An electron in a plane with charges 4 and −3 at a separation of 0.5: finding a lower bound with a short, complete proof

An electron moves in the xz plane around two fixed point charges on the z axis: A, of charge 4, at z = −0.25, and B, of charge −3, at z = 0.25. Its distances are a from A and b from B. E is the ground-state energy. In atomic units, without the constant Coulomb energy between A and B,
  H = −∇²/2 + V, with V = 3/b − 4/a.
A large variational calculation gives E ≈ −25.8969 (computed), and the continuum starts at 0. The task is to prove a lower bound without a basis set.

The configurations are |a − b| ≤ 0.5 ≤ a + b. Let c = (a² + b² − 0.25)/(2ab), the cosine of the angle between the directions to A and B. The lowest state is unique and has no nodes, so it is a function of a and b. With Δ = ∇²,
  |∇a|² = 1, |∇b|² = 1, ∇a·∇b = c, Δa = 1/a, Δb = 1/b.

The local energy of φ = exp(−S) is
  W = Hφ/φ = V + ΔS/2 − |∇S|²/2.
For any state ψ of this form, integration by parts gives ⟨ψ|H − W|ψ⟩ = ∫|∇ψ − ψ∇φ/φ|²/2 ≥ 0, so E ≥ inf W (Barta's inequality). Here S must be finite inside the region. It may have cusps, but no kink across a line, which would add a delta function to W. To be checked by hand, the proof must be short, so allow at most 30 terms in the numerator of W minus a constant, as one fraction in a and b. Limits are for ε → 0⁺. Proved bounds are rounded outwards.

A beam search adds simple terms to S one at a time, within that limit, with constants sized from the variational calculation. At each step it keeps up to three forms of S, judged by their gap to the computed E and the length of the numerator, and in all it tries about 80. The steps below retrace the start of the winning form, and show in hindsight that all but the last fall short of the final bound. Each new term is compared with others that are picked afterwards, from those that do clearly worse, or from the best few of those that are too long for the search.

Start with S = αa + βb, for which
  W = (α − 8)/(2a) + (β + 6)/(2b) − α²/2 − β²/2 − αβc.
A search over simple configurations finds a few that bound inf W from above.
  At a = ε, b = 0.5 + ε (at A), εW tends to C₁ = α/2 − 4, which must not be negative.
  At a = 1/ε + 0.5, b = 1/ε (far away, on the axis, on the side of B), W tends to W₁ = −α²/2 − αβ − β²/2.
  At a = 0.05, b = 0.45 (between A and B, on the side of A), W is W₂ = −α²/2 + αβ − β²/2 + 10α + 10β/9 − 220/3.
So inf W ≤ W₁/2 + W₂/2 + 6C₁ = −α²/2 − β²/2 + 8α + 5β/9 − 182/3 = −4619/162 − (α − 8)²/2 − (9β − 5)²/162. Whatever the coefficients, that is at most −28.5.

Some candidates for a term γf, with all the coefficients optimized (computed):
  f | terms in the numerator | best γ | inf W
  ab/(a + b) | 20 | 1.3 | −28.2
  a² | 10 | no gain (meaning under about 1% of what is left to gain)
  1/(a² + b²) | 46 | −0.024 | −27.5
  ln(1 + a + b) | 15 | 0.66 | −26.4
  (a − b)⁵ | 48 | −0.17 | −28.9
  ab | 12 | no gain
Another candidate within the limit, a/(0.5 + b), does better at this step. But the winning form has f = ln(1 + a + b), for which Δf = 1/(a(1 + a + b)) + 1/(b(1 + a + b)) − 2(1 + c)/(1 + a + b)², so that S = αa + βb + γ ln(1 + a + b).
The winning form has one more term, ln(1 − a + b), which raises inf W to about −25.948 (computed). But no short proof is found beyond this step, so stop here.
This step's optimum has α ≈ 7.58, β ≈ −0.545 and γ ≈ 0.663, and gives inf W ≈ −26.37. To leave room to round the coefficients, aim for E ≥ −26.4.

Round the coefficients to fractions one at a time, optimizing the rest again. Repeat with larger denominators, and keep the shortest proof found. With S = 227a/30 − 8b/15 + 2 ln(1 + a + b)/3,
  ∂S/∂a = 227/30 + 2/(3(1 + a + b)) = (247 + 227a + 227b)/(30(1 + a + b))
  ∂S/∂b = 2/(3(1 + a + b)) − 8/15 = −2(−1 + 4a + 4b)/(15(1 + a + b))
  ΔS = 227/(30a) − 8/(15b) + 2/(3a(1 + a + b)) + 2/(3b(1 + a + b)) − 4(1 + c)/(3(1 + a + b)²)
Multiply W + 26.4 by D = 1800ab(1 + a + b)², which is positive, one part at a time:
  D(V + 26.4) = 5400a − 7200b + 10800a² + 43920ab − 14400b² + 5400a³ + 98640a²b + 86040ab² − 7200b³ + 47520a³b + 95040a²b² + 47520ab³
  DΔS/2 = 150 + 120a + 7410b − 960a² + 12660ab + 13620b² − 480a³ + 5850a²b + 13140ab² + 6810b³
  D|∇S|²/2 = ab(247 + 227a + 227b)² − (247 + 227a + 227b)(−1 + 4a + 4b)(−1 + 4a² + 4b²) + 16ab(−1 + 4a + 4b)²
    = −247 + 761a + 761b + 1896a² + 62841ab + 1896b² − 3044a³ + 108966a²b + 108966ab² − 3044b³ − 3632a⁴ + 44521a³b + 96306a²b² + 44521ab³ − 3632b⁴
  N = D(W + 26.4) = 397 + 4759a − 551b + 7944a² − 6261ab − 2676b² + 7964a³ − 4476a²b − 9786ab² + 2654b³ + 3632a⁴ + 2999a³b − 1266a²b² + 2999ab³ + 3632b⁴
Put a = v/2 + w and b = 1/2 − v/2 + w, with 0 ≤ v ≤ 1 and w ≥ 0. Then
  N = 11.25 − 511.3125v + 136.375w + 6485.0625v² − 1363.5vw − 1655.25w² + 17293.5v²w − 909vw² + 8352w³ + 11529v²w² + 11996w⁴
Rounding each coefficient down gives N ≥ 0.2Q, where
  Q = 56 − 2560v + 680w + 32400v² − 6850vw − 8300w² + 86000v²w − 4545vw² + 41750w³ + 57500v²w² + 59500w⁴
    = 56(1 − 23v)² + 200w(1 − 19v)² + 415w(1 − 10w)² + 1000(6w² − v)² + 16v + 65w + 1776v² + 750vw + 13800v²w + 7455vw² + 250w³ + 57500v²w² + 23500w⁴
In the final forms, every term is a product of squares and of factors that are nonnegative in the allowed ranges, so W ≥ −26.4 everywhere, and E ≥ −26.4.